A one-dimensional mixture of three Bose gases with contact repulsion

Spinless particles fill an infinite line, with ħ = 1, total density 1 and pair potentials λc δ(x − x′). We bound the ground-state energy per particle, E, at λ = 0.05, 0.2, 1 and 10.

Species | Density | Mass | c with A | c with B | c with C
A (boson) | 0.2 | 1 | 4 | 2 | 0
B (boson) | 0.5 | 1 | 2 | 5 | 1
C (boson) | 0.3 | 1 | 0 | 1 | 3

Bounds on E and e(γ) are rounded outwards (lower ones down, upper ones up). Gaps come from the printed numbers.

A Lieb–Liniger gas of density n, inverse mass μ and coupling g has the energy density μn³e(γ)/2, with γ = g/(μn). Here e rises from γ at weak coupling to π²/3, and is enclosed from its integral equation, at the unrounded γ. The lowest state of any symmetry is bosonic, so this is a lower bound for any set of species that share μ and g. Split H into such pieces, where the μ's of those that hold a species add to at most its 1/mass, and the g's of those that hold a pair to at most its λc. The pieces' energies add to a lower bound.

λ | Piece | n | μ | g | γ | e(γ) ≥ | Energy
0.05 | AB | 0.7 | 0.44 | 0.1 | 0.325 | 0.25294 | 0.019087
0.05 | BC | 0.8 | 0.24 | 0.05 | 0.260 | 0.20838 | 0.012803
0.05 | A | 0.2 | 0.56 | 0.1 | 0.893 | 0.58554 | 0.001312
0.05 | B | 0.5 | 0.32 | 0.1 | 0.625 | 0.44027 | 0.008805
0.05 | C | 0.3 | 0.76 | 0.1 | 0.439 | 0.32766 | 0.003362
So E ≥ 0.04536.
0.2 | AB | 0.7 | 0.46 | 0.4 | 1.24 | 0.7523 | 0.05935
0.2 | BC | 0.8 | 0.26 | 0.2 | 0.962 | 0.6201 | 0.04127
0.2 | A | 0.2 | 0.54 | 0.4 | 3.70 | 1.521 | 0.00329
0.2 | B | 0.5 | 0.28 | 0.4 | 2.86 | 1.313 | 0.02298
0.2 | C | 0.3 | 0.74 | 0.4 | 1.80 | 0.9793 | 0.00978
So E ≥ 0.1366.
1 | AB | 0.7 | 0.54 | 2 | 5.29 | 1.815 | 0.1681
1 | BC | 0.8 | 0.33 | 1 | 3.79 | 1.539 | 0.1300
1 | A | 0.2 | 0.46 | 2 | 21.7 | 2.763 | 0.0051
1 | B | 0.5 | 0.13 | 2 | 30.8 | 2.902 | 0.0236
1 | C | 0.3 | 0.67 | 2 | 9.95 | 2.307 | 0.0209
So E ≥ 0.347.
10 | AB | 0.7 | 0.31 | 20 | 92.2 | 3.151 | 0.1675
10 | BC | 0.8 | 0.687 | 10 | 18.2 | 2.677 | 0.4708
10 | A | 0.2 | 0.69 | 20 | 145 | 3.200 | 0.0088
10 | B | 0.5 | 0.003 | 20 | 13300 | 3.288 | 0.0006
10 | C | 0.3 | 0.313 | 20 | 213 | 3.228 | 0.0136
So E ≥ 0.661.

From above, a group of species shares one Lieb–Liniger wavefunction, with μ averaged over its particles and g over its pairs. Groups that overlap are independent, and add the mean field λc n n′ for each two of their species. Separate domains divide the line; n is then the density inside one, and its energy is weighted by its share.

λ | Group | Domain (share) | n | μ | g | γ | e(γ) ≤ | Energy
0.05 | A | 1 (1) | 0.2 | 1 | 0.2 | 1.00 | 0.6393 | 0.002557
0.05 | B | 1 (1) | 0.5 | 1 | 0.25 | 0.500 | 0.3660 | 0.022875
0.05 | C | 1 (1) | 0.3 | 1 | 0.15 | 0.500 | 0.3660 | 0.004941
Mean field adds 0.017500, so E ≤ 0.04788.
0.2 | A | 1 (1) | 0.2 | 1 | 0.8 | 4.00 | 1.5845 | 0.00634
0.2 | B | 1 (1) | 0.5 | 1 | 1 | 2.00 | 1.0504 | 0.06565
0.2 | C | 1 (1) | 0.3 | 1 | 0.6 | 2.00 | 1.0504 | 0.01418
Mean field adds 0.07000, so E ≤ 0.1562.
1 | AB | 1 (1) | 0.7 | 1 | 181/49 | 5.28 | 1.814 | 0.3111
1 | C | 1 (1) | 0.3 | 1 | 3 | 10.0 | 2.311 | 0.0312
Mean field adds 0.1500, so E ≤ 0.493.
10 | A | 1 (0.39) | 20/39 | 1 | 40 | 78.0 | 3.128 | 0.0823
10 | C | 1 (0.39) | 10/13 | 1 | 30 | 39.0 | 2.978 | 0.2643
10 | B | 2 (0.61) | 50/61 | 1 | 50 | 61.0 | 3.085 | 0.5182
So E ≤ 0.865.

Method | λ = 0.05 | λ = 0.2 | λ = 1 | λ = 10
E ≥, pieces of one species (0.1 s per λ) | 0.03037 | 0.0861 | 0.186 | 0.253
E ≥, pieces of up to two species (0.06 s) | 0.04536 | 0.1366 | 0.347 | 0.661
E ≥, pieces of up to three species (0.05 s) | 0.04536 | 0.1366 | 0.347 | 0.661
E ≤, all independent | 0.04788 | 0.1562 | 0.537 | 3.754
E ≤, one group | 0.05126 | 0.1756 | 0.588 | 1.402
E ≤, all apart | 0.08479 | 0.2746 | 0.798 | 1.494
E ≤, best grouping | 0.04788 | 0.1562 | 0.493 | 0.865
best gap/upper bound | 5.3% | 13% | 30% | 24%